Low levels of the Cornell potential for bottomonium, bounded by tangent power laws

In the continuum in three dimensions, H = −0.2∇² + V(r), in GeV and GeV⁻¹, for two quarks of mass 5, with V(r) = −0.4/r + 0.2r. A level (n,ℓ) has n radial nodes and angular momentum ℓ. Bound (0,0), (0,1), (1,0), (0,2), (1,1), (0,3), (0,4), (1,3) and (3,0), with errors relative to each level's kinetic energy.

Bounds are rounded outwards (lower ones down, upper ones up). Errors and gaps come from the printed numbers.

Here V′ = 0.4/r² + 0.2 is positive, and V″ = −0.8/r³. If V is a convex function of h(r), each tangent c + a h lies below V and bounds every level from below, by min–max. Concavity gives upper bounds. Any contact radius t is valid. The tables round the best t, and give the tangent's a and c, the level in the potential a h, and the bound that results. Errors are measured from the middle of the node count's intervals, in the last table.

For h = −1/r, rV″ + 2V′ = 0.4 is positive, so V is convex in h. Then a = 0.4 + 0.2t² and c = 0.4t. The Coulomb levels give E ≥ c − 1.25a²/N², with N = n + ℓ + 1. This is best where t³V′ = 0.4t + 0.2t³ equals 0.4N².
level | N | t | a | c | level of a h | lower | error
(0,0) | 1 | 0.77 | 0.5186 | 0.3080 | −0.3362 | −0.029 | 18%
(0,1) | 2 | 1.67 | 0.9578 | 0.6680 | −0.2867 | 0.381 | 21%
(1,0) | 2 | 1.67 | 0.9578 | 0.6680 | −0.2867 | 0.381 | 48%
(0,2) | 3 | 2.4 | 1.552 | 0.9600 | −0.3345 | 0.625 | 18%
(1,1) | 3 | 2.4 | 1.552 | 0.9600 | −0.3345 | 0.625 | 46%
(0,3) | 4 | 3 | 2.200 | 1.2000 | −0.3781 | 0.821 | 15%
(0,4) | 5 | 3.5 | 2.850 | 1.4000 | −0.4061 | 0.993 | 13%
(1,3) | 5 | 3.5 | 2.850 | 1.4000 | −0.4061 | 0.993 | 34%
(3,0) | 4 | 3 | 2.200 | 1.2000 | −0.3781 | 0.821 | 71%

For h = r², rV″ − V′ = −1.2/r² − 0.2 is negative, so V is concave in h. Then a = 0.2/t³ + 0.1/t and c = 0.1t − 0.6/t. The oscillator gives E ≤ c + M√(0.2a), with M = 4n + 2ℓ + 3. This is best where t³V′ = 0.4t + 0.2t³ equals 0.1M².
level | M | t | a | c | level of a h | upper | error
(0,0) | 3 | 1.26 | 0.17935 | −0.3502 | 0.5682 | 0.218 | 48%
(0,1) | 5 | 2 | 0.07500 | −0.1000 | 0.6124 | 0.513 | 21%
(1,0) | 7 | 2.7 | 0.04720 | 0.0478 | 0.6801 | 0.728 | 45%
(0,2) | 7 | 2.7 | 0.04720 | 0.0478 | 0.6801 | 0.728 | 12%
(1,1) | 9 | 3.2 | 0.03735 | 0.1325 | 0.7779 | 0.911 | 28%
(0,3) | 9 | 3.2 | 0.03735 | 0.1325 | 0.7779 | 0.911 | 8.5%
(0,4) | 11 | 3.8 | 0.02996 | 0.2221 | 0.8515 | 1.074 | 6.5%
(1,3) | 13 | 4.2 | 0.02651 | 0.2771 | 0.9466 | 1.224 | 16%
(3,0) | 15 | 4.7 | 0.023203 | 0.3423 | 1.0218 | 1.365 | 35%

For h = r, V″ = −0.8/r³ is negative, so V is concave in h. Then a = 0.4/t² + 0.2 and c = −0.8/t. By scaling, E ≤ c + 0.2ε(5a)^(2/3), where ε is a node-count bound for −∇² + r.
level | ε | t | a | c | level of a h | upper | error
(0,0) | 2.3382 | 1.14 | 0.5078 | −0.7018 | 0.8703 | 0.169 | 35%
(0,1) | 3.3613 | 1.95 | 0.30519 | −0.4103 | 0.8910 | 0.481 | 11%
(1,0) | 4.088 | 2.5 | 0.2640 | −0.3200 | 0.9838 | 0.664 | 28%
(0,2) | 4.2482 | 2.6 | 0.25917 | −0.3077 | 1.0099 | 0.703 | 4.9%
(1,1) | 4.8845 | 3.1 | 0.241623 | −0.25806 | 1.10813 | 0.851 | 12%
(0,3) | 5.051 | 3.2 | 0.239063 | −0.25000 | 1.13779 | 0.8878 | 2.5%
(0,4) | 5.7945 | 3.7 | 0.229218 | −0.21622 | 1.26919 | 1.0530 | 1.5%
(1,3) | 6.3322 | 4.1 | 0.22380 | −0.1951 | 1.3650 | 1.170 | 4.1%
(3,0) | 6.7868 | 4.4 | 0.22066 | −0.1818 | 1.4493 | 1.268 | 16%

A validated node count gives the true levels. They are shown with the gap between the best bounds above, the uncertified kinetic energy and mean radius, and the local power 1 + rV″/V′ there:
level | E between | envelope gap | ⟨T⟩ | ⟨r⟩ | power
(0,0) | 0.0389 and 0.0390 | 53% | 0.376 | 1.04 | −0.30
(0,1) | 0.4476 and 0.4477 | 32% | 0.314 | 1.90 | 0.29
(1,0) | 0.5605 and 0.5606 | 76% | 0.374 | 2.34 | 0.46
(0,2) | 0.6863 and 0.6864 | 23% | 0.343 | 2.57 | 0.54
(1,1) | 0.8030 and 0.8031 | 58% | 0.390 | 2.98 | 0.63
(0,3) | 0.87821 and 0.87822 | 17% | 0.384 | 3.16 | 0.67
(0,4) | 1.04647 and 1.04648 | 14% | 0.426 | 3.68 | 0.74
(1,3) | 1.1508 and 1.1509 | 38% | 0.463 | 4.03 | 0.78
(3,0) | 1.1875 and 1.1876 | 87% | 0.513 | 4.25 | 0.80

Of the eight steps between these levels in order of energy, the envelopes prove (0,0) < (0,1) and (0,3) < (0,4). Convexity in −1/r itself (Baumgartner–Grosse–Martin) puts (1,0) above (0,1), (1,1) above (0,2) and (1,3) above (0,4), in fact by 0.11, 0.12 and 0.10. Concavity in r² puts (1,0) below (0,2) and (1,1) below (0,3), in fact by 0.13 and 0.075.